Three-spin clusters in a Heisenberg magnet on two tetrahedra that share an edge

Site i has spin sᵢ and spin vector Sᵢ (ħ = 1). Enclose the lowest eigenvalue E₀ of
  (a) H = 2S₁·S₂ + 4S₁·S₃ + 4S₁·S₄ + 4S₂·S₃ + 4S₂·S₄ + 4S₃·S₄ + 2S₃·S₅ + S₃·S₆ + S₄·S₅ + 2S₄·S₆ + 2S₅·S₆, with all spins 1/2
  (b) H = 2S₁·S₂ + 2S₁·S₃ + 3S₁·S₄ + 4S₂·S₃ + 2S₂·S₄ + 4S₃·S₄ + 2S₃·S₅ + 3S₃·S₆ + 4S₄·S₅ + 2S₄·S₆ + 2S₅·S₆, with all spins 1/2
  (c) H = 4S₁·S₂ + 3S₁·S₃ + 3S₁·S₄ + 3S₂·S₃ + 3S₂·S₄ + 4S₃·S₄ + 3S₃·S₅ + 3S₃·S₆ + 3S₄·S₅ + 3S₄·S₆ + 4S₅·S₆, with all spins 1/2

Bounds are rounded outwards (lower ones down, upper ones up). Percentages come from the rounded numbers as printed.

(a) Giving each term its own lowest eigenvalue, E₀ ≥ −45/2. On the doublets of three spins ½, the swaps 2Sᵢ·Sⱼ + ½ act as reflections in mirrors 60° apart. So a cluster with couplings u, v, w has the levels −(u + v + w)/4 ± R/2, with R² = u² + v² + w² − uv − uw − vw, and a quartet at (u + v + w)/4. Split H into these parts:
  S₁·S₂ + S₁·S₃ + S₂·S₃ has R² = 1 + 1 + 1 − 1 − 1 − 1 = 0, minimum −3/4
  S₁·S₂ + S₁·S₄ + S₂·S₄ has R² = 0, minimum −3/4
  3S₁·S₃ + 3S₁·S₄ + 3S₃·S₄ has R² = 9 + 9 + 9 − 9 − 9 − 9 = 0, minimum −9/4
  2S₂·S₃ + 2S₂·S₄ + S₃·S₄ has R² = 4 + 4 + 1 − 4 − 2 − 2 = 1, minimum −7/4
  S₂·S₃ + S₃·S₅ has R² = 1 + 1 − 1 = 1, minimum −1
  S₂·S₄ + S₄·S₆ has R² = 1, minimum −1
  S₃·S₅ + S₃·S₆ + S₅·S₆ has R² = 0, minimum −3/4
  S₄·S₅ + S₄·S₆ + S₅·S₆ has R² = 0, minimum −3/4
The shared terms add up: 1 + 1 = 2 for S₁·S₂, S₃·S₅, S₄·S₆, S₅·S₆; 1 + 3 = 4 for S₁·S₃, S₁·S₄; 1 + 2 + 1 = 4 for S₂·S₃, S₂·S₄; 3 + 1 = 4 for S₃·S₄. So E₀ ≥ −9.

For an upper bound, take the state with
  S₁ + S₂ (spin 1) and S₃ + S₄ (spin 1) coupled to spin 0, with scalar product −2
  the singlet S₅·S₆ = −3/4
In a group of sites at its largest spin p, Sᵢ acts as sᵢ/p times the group's spin, and an inner bond gives sᵢsⱼ. A bond between separate factors of the state gives ⟨Sᵢᶻ⟩⟨Sⱼᶻ⟩. This gives ⟨H⟩ = 2·(1/4) + 4·(−1/2) + 4·(−1/2) + 4·(−1/2) + 4·(−1/2) + 4·(1/4) + 2·(−3/4) = −8.

Hence −9 ≤ E₀ ≤ −8, a gap of 13% of the trial energy's depth below the spectrum's mean (at 0). Numerically (uncertified) E₀ ≈ −8.0414, so the lower bound has 96% of the slack.

(b) Term by term, E₀ ≥ −45/2. Split H into these parts:
  2S₁·S₂ + 2S₁·S₃ + 2S₂·S₃ has R² = 4 + 4 + 4 − 4 − 4 − 4 = 0, minimum −3/2
  3S₁·S₄ + 3S₄·S₅ has R² = 9 + 9 − 9 = 9, minimum −3
  2S₂·S₃ + 2S₂·S₄ + 2S₃·S₄ has R² = 0, minimum −3/2
  (1/2)S₃·S₄ + (1/2)S₃·S₅ + (1/2)S₄·S₅ has R² = 1/4 + 1/4 + 1/4 − 1/4 − 1/4 − 1/4 = 0, minimum −3/8
  (3/2)S₃·S₄ + (3/2)S₃·S₆ + (3/2)S₄·S₆ has R² = 9/4 + 9/4 + 9/4 − 9/4 − 9/4 − 9/4 = 0, minimum −9/8
  (3/2)S₃·S₅ + (3/2)S₃·S₆ + (3/2)S₅·S₆ has R² = 0, minimum −9/8
  (1/2)S₄·S₅ + (1/2)S₄·S₆ + (1/2)S₅·S₆ has R² = 0, minimum −3/8
Here 2 + 2 = 4 for S₂·S₃; 3 + 1/2 + 1/2 = 4 for S₄·S₅; 2 + 1/2 + 3/2 = 4 for S₃·S₄; 1/2 + 3/2 = 2 for S₃·S₅; 3/2 + 3/2 = 3 for S₃·S₆; 3/2 + 1/2 = 2 for S₄·S₆, S₅·S₆. So E₀ ≥ −9.

For an upper bound, take 3a + 3b − c, where a = (1,2)(3,6)(4,5), b = (1,4)(2,3)(5,6), c = (1,3)(2,5)(4,6) are products of singlets (↑↓ − ↓↑)/√2. Between two of them, Sᵢ·Sⱼ is −3/4 or 3/4 times the overlap if their bonds link i to j in an odd or even number of steps, and otherwise 0. So
  ⟨a|H|a⟩ = (3/4)(−2 − 3 − 4) = −27/4
  ⟨a|b⟩ = 1/4, ⟨a|H|b⟩ = (3/16)(−2 + 2 − 3 − 4 + 2 − 4 + 2 − 3 − 4 + 2 − 2) = −21/8
  ⟨a|c⟩ = 1/4, ⟨a|H|c⟩ = (3/16)(−2 − 2 − 3 + 4 + 2 + 4 − 2 − 3 − 4 − 2 + 2) = −9/8
  ⟨b|H|b⟩ = (3/4)(−3 − 4 − 2) = −27/4
  ⟨b|c⟩ = 1/4, ⟨b|H|c⟩ = (3/16)(2 − 2 − 3 − 4 − 2 + 4 + 2 − 3 + 4 − 2 − 2) = −9/8
  ⟨c|H|c⟩ = (3/4)(−2 − 2) = −3
and ⟨H⟩ = [9·(−27/4) + 18·(−21/8) − 6·(−9/8) + 9·(−27/4) − 6·(−9/8) − 3]/[9 + 18·(1/4) − 6·(1/4) + 9 − 6·(1/4) + 1] = −633/82 ≤ −7.7195.

Hence −9 ≤ E₀ ≤ −7.7195, a gap of 17% of the trial energy's depth below the spectrum's mean (at 0). Numerically E₀ ≈ −7.7361, so the lower bound has 99% of the slack.

(c) Term by term, E₀ ≥ −27. Split H into these parts:
  2S₁·S₂ + 2S₁·S₃ + 2S₂·S₃ has R² = 0, minimum −3/2
  2S₁·S₂ + 2S₁·S₄ + 2S₂·S₄ has R² = 0, minimum −3/2
  S₁·S₃ + S₁·S₄ + S₃·S₄ has R² = 0, minimum −3/4
  S₂·S₃ + S₂·S₄ + S₃·S₄ has R² = 0, minimum −3/4
  S₃·S₄ + S₃·S₅ + S₄·S₅ has R² = 0, minimum −3/4
  S₃·S₄ + S₃·S₆ + S₄·S₆ has R² = 0, minimum −3/4
  2S₃·S₅ + 2S₃·S₆ + 2S₅·S₆ has R² = 0, minimum −3/2
  2S₄·S₅ + 2S₄·S₆ + 2S₅·S₆ has R² = 0, minimum −3/2
Here 2 + 2 = 4 for S₁·S₂, S₅·S₆; 2 + 1 = 3 for S₁·S₃, S₂·S₃, S₁·S₄, S₂·S₄; 1 + 1 + 1 + 1 = 4 for S₃·S₄; 1 + 2 = 3 for S₃·S₅, S₄·S₅, S₃·S₆, S₄·S₆. So E₀ ≥ −9.

For an upper bound, take the state with
  the singlets S₁·S₂ = S₃·S₄ = S₅·S₆ = −3/4
This gives ⟨H⟩ = 4·(−3/4) + 4·(−3/4) + 4·(−3/4) = −9. The bounds meet, so E₀ = −9.